¹⁰Li in Elliott's model with Majorana exchange and pairing: Casimir bounds

¹⁰Li is modelled as one proton and five neutrons in the p shell, a finite basis of three oscillator orbitals, outside ⁴He. In MeV,
H = −0.2 Q·Q − 0.2 M − 0.2 P,
where Q = Σ √(16π/5) r²Y₂ is Elliott's quadrupole operator within the shell (oscillator length 1), M sums the exchange of positions over all pairs, and P is isovector pairing, which has the eigenvalue 3 on one fully coherent L = S = 0 pair. Bound the ground-state energy E.

After allowing for any numerical error, bounds are rounded outwards (lower ones down, upper ones up). Gaps come from the printed numbers.

E is at least the sum of the terms' separate minima, which group theory bounds. Q·Q = 4C − 3L(L + 1) ≤ 4C, with the SU(3) Casimir C = λ² + μ² + λμ + 3λ + 3μ. The orbital symmetry is a Young diagram of 6 boxes, with at most four columns (for the four spin–isospin states), the first two holding at least 5. Its greatest C comes from giving its rows to orbitals (n_z, n_x, n_y) in an extreme order, with λ = Σ(n_z − n_x) and μ = Σ(n_x − n_y). For [3 2 1],
3·(1,0,0) + 2·(0,1,0) + (0,0,1) = (3, 2, 1), so (λ, μ) = (1, 1) and C = 9.
M is fixed by the diagram, as pairs in a row minus pairs in a column: 4 − 4 = 0.
The two diagrams are:
diagram | quanta | (λ, μ) | C | M | −0.8 C − 0.2 M
[3 2 1] | (3, 2, 1) | (1, 1) | 9 | 0 | −7.2
[2 2 2] | 2·(1,0,0) + 2·(0,1,0) + 2·(0,0,1) = (2, 2, 2) | (0, 0) | 0 | −3 | 0.6

The SO(5) quasi-spin Casimir gives P = (6 − v)(12 − v)/8 + [t(t + 1) − T(T + 1)]/2, when v nucleons of isospin t are unpaired. For T ≥ 2, its greatest values are 3 at (v, t, T) = (0, 0, 3), 3 at (2, 1, 2) and 2 at (2, 0, 2). Together, E ≥ −7.2 − 0.2·3 = −7.8 MeV.

The density-matrix conditions DQG (⟨O†O⟩ ≥ 0 for O quadratic in the nucleon operators) and T1, T2 (⟨O†O + OO†⟩ ≥ 0 for cubic O), averaged over isospin with ⟨T²⟩ ≥ 6, treat the terms together. The caps Q·Q ≤ 36, M ≤ 0 and P ≤ 3 can be added to them. Gaps to the best upper bound are shares of the quadrupole energy's cap, 7.2 MeV, and the relaxations' means are uncertified.
method | bound | gap | ⟨Q·Q⟩ | ⟨M⟩ | ⟨P⟩ | time
separate minima | ≥ −7.80 | 17% | – | – | – | –
DQG | ≥ −16.21 | 134% | 72.00 | 3.00 | 6.00 | 30 ms
DQG, caps | ≥ −7.80 | 17% | 36.00 | 0.00 | 3.00 | 30 ms
DQG, T1, T2 | ≥ −13.06 | 90% | 57.60 | 1.80 | 5.87 | 80 ms
DQG, T1, T2, caps | ≥ −7.80 | 17% | 36.00 | 0.00 | 3.00 | 70 ms
Hartree–Fock | ≤ −5.29 | – | 24.00 | 0 | 2.50 | 50 ms
diagonalization | ≤ −6.59 | – | 30.00 | 0 | 3.00 | 7 ms

The DQG optimum exceeds Q·Q's cap by 36, M's cap by 3 and P's cap by 3. Adding one cap alone raises its bound to −8.41 for Q·Q, −8.41 for M and −15.61 for P. With T1 and T2, the optimum exceeds Q·Q's cap by 21.6, M's cap by 1.8 and P's cap by 2.87. Bounding only the mean of T² admits states of lower isospin, for which these caps needn't hold. In the best trial state, the terms fall short of their caps by 0.2·(36 − 30.00) ≈ 1.20 MeV (Q·Q), 0.2·(0 − 0) ≈ 0 MeV (M) and 0.2·(3 − 3.00) ≈ 0 MeV (P). In all, −7.80 ≤ E ≤ −6.59 MeV. Any other diagram raises the separate minima by at least 7.8, and E is at most 1.21 above them, so the ground state has weight at least 1 − 1.21/7.8 ≥ 0.84 in [3 2 1].